Deep tunnelling of CD₃ in 3-methoxythiophene

The CD₃ group of 3-methoxythiophene (SMILES COc1ccsc1), with the dihedral C(also bonded to H and S)–C–O–C near 170°, turns about its C–O bond. In cm⁻¹, on 2π-periodic functions,

H = −2.75 d²/dφ² + V, V = 1114(1 − cos 3φ)/2 − 270(1 − cos 6φ)/2.

V was fitted to MP2/def2-TZVP energies along a relaxed scan, and F = 2.75 comes from the reduced moment of inertia; the rounded numbers define H.

The ground state, of energy E₀, has period 2π/3. The lowest level whose state gains a phase exp(2πi/3) over that angle lies higher by δ. Bound δ without subtracting two energies. All claims are about this model, not about experiment.

Bounds on E₀, δ and the integrals M and R are rounded outwards (lower ones down, upper ones up), but the tabulated q± and ψ± to the nearest. Ratios, percentages and bounds on δ come from the printed numbers.

Put θ = 3φ, let ψ be the ground state, and write M = ∫ψ² dθ and R = ∫ψ⁻² dθ over one period. Write the other state as fψ, with f(θ + 2π) = exp(2πi/3)f(θ). Then δ = min 24.75∫ψ²|f′|²/∫ψ²|f|². Over any period f changes by √3|f|, so by Cauchy–Schwarz 3|f|² ≤ R∫ψ²|f′|², and δ ≥ 74.25/(MR). Since 4·270 < 1114, V rises all the way from θ = 0 to π, and ψ falls. Now try f = 1 + (exp(2πi/3) − 1)t, with t(θ) = R⁻¹∫₀^θ ψ⁻². It has |f|² = 1 − 3t(1 − t), and ψ²t ≤ θ/R up to π, so ∫ψ²|f|² ≥ M − 3π²/R and δ ≤ 74.25/(MR − 3π²).

A rough E₀ is enough. With c = cos θ, exp(1.3c) has local energy 245.1725 − 524.825c + 311.8275c² ≥ 24.3, which is Barta's lower bound. The state cos^6(θ/2) has ⟨c⟩ = 6/7 and energy 24.75·6²/44 + 1114/14 − 270·13/(7·8) ≈ 20.25 + 79.57 − 62.68. So 24.3 ≤ E₀ ≤ 37.2.

Start at the barrier top with ψ = 1, ψ′ = 0, and follow ψ″ = qψ, q = (V − E₀)/24.75, into the well. By Sturm's comparison a larger q makes ψ larger. On 6 steps of 30°, use q₊ = (max V − 24.3)/24.75 or q₋ = (min V − 37.2)/24.75, with values of ψ± at each step's end:

θ | V | q₋ | q₊ | ψ₋ | ψ₊
180° to 150° | 1114.0 to 971.9 | 37.76 | 44.03 | 12.5 | 16.2
150° to 120° | 971.9 to 633.0 | 24.07 | 38.29 | 183 | 427
120° to 90° | 633.0 to 287.0 | 10.09 | 24.59 | 1220 | 6430
90° to 60° | 287.0 to 76.0 | 1.568 | 10.61 | 3710 | 44400
60° to 30° | 76.0 to 7.1 | −1.215 | 2.089 | 6030 | 142000
30° to 0° | 7.1 to 0.0 | −1.503 | −0.6940 | held | 252000

The first entries are cosh(6.145π/6) and cosh(6.635π/6). ψ₋ is held constant from the step on which it would turn down, since the true ψ keeps rising. Integrating exactly, M ≤ 2∫ψ₊² ≤ 5.29×10¹⁰ and R ≤ 2∫ψ₋⁻² ≤ 0.326, which already proves δ ≥ 4.30×10⁻⁹ cm⁻¹. The table refines the steps, and its starred rows use 36.602 ≤ E₀ ≤ 36.605, from 11 plane waves and a Schur complement.

steps | M | R | δ | upper/lower | time
6 | [7.17×10⁷, 5.29×10¹⁰] | [0.301, 0.326] | [4.30×10⁻⁹, 3.45×10⁻⁶] | 800 | 1 ms
20 | [6.89×10⁸, 6.66×10⁹] | [0.3017, 0.3061] | [3.64×10⁻⁸, 3.58×10⁻⁷] | 9.8 | 2 ms
100 | [1.45×10⁹, 3.23×10⁹] | [0.3021, 0.3044] | [7.55×10⁻⁸, 1.70×10⁻⁷] | 2.3 | 9 ms
500 | [1.68×10⁹, 2.79×10⁹] | [0.3022, 0.3042] | [8.74×10⁻⁸, 1.47×10⁻⁷] | 1.68 | 30 ms
2500 | [1.73×10⁹, 2.71×10⁹] | [0.3022, 0.3042] | [9.00×10⁻⁸, 1.43×10⁻⁷] | 1.59 | 200 ms
2500* | [1.767×10⁹, 1.795×10⁹] | [0.304024, 0.304041] | [1.360×10⁻⁷, 1.383×10⁻⁷] | 1.017 | 200 ms
20000* | [1.7792×10⁹, 1.7828×10⁹] | [0.3040311, 0.3040335] | [1.3698×10⁻⁷, 1.3727×10⁻⁷] | 1.0021 | 1.4 s

At 2500 steps the rough E₀ accounts for 96% of ln(upper/lower). In the end E₀ is known to 0.003 cm⁻¹ and δ to 2.9×10⁻¹⁰, or 0.21% of itself; subtraction would need both levels to 12 digits (uncertified, it gives 1.3712×10⁻⁷). Half a tunnelling period of the CD₃ group in 3-methoxythiophene is about 0.00012 s. Mathieu's deep-well formula 148.5·√(2/π)·s^(3/4)·exp(−4√s), with s = 1114/24.75 ≈ 45.0101 and the term −270(1 − cos 6φ)/2 ignored, gives 4.56×10⁻⁹, or 0.0333 times the lower bound.

Gaps and ratios use the printed bounds unless stated. Intermediate decimals and uncertified values are each rounded from full precision. The final bounds are the row with 20000 steps, and the worked staircase is the first row.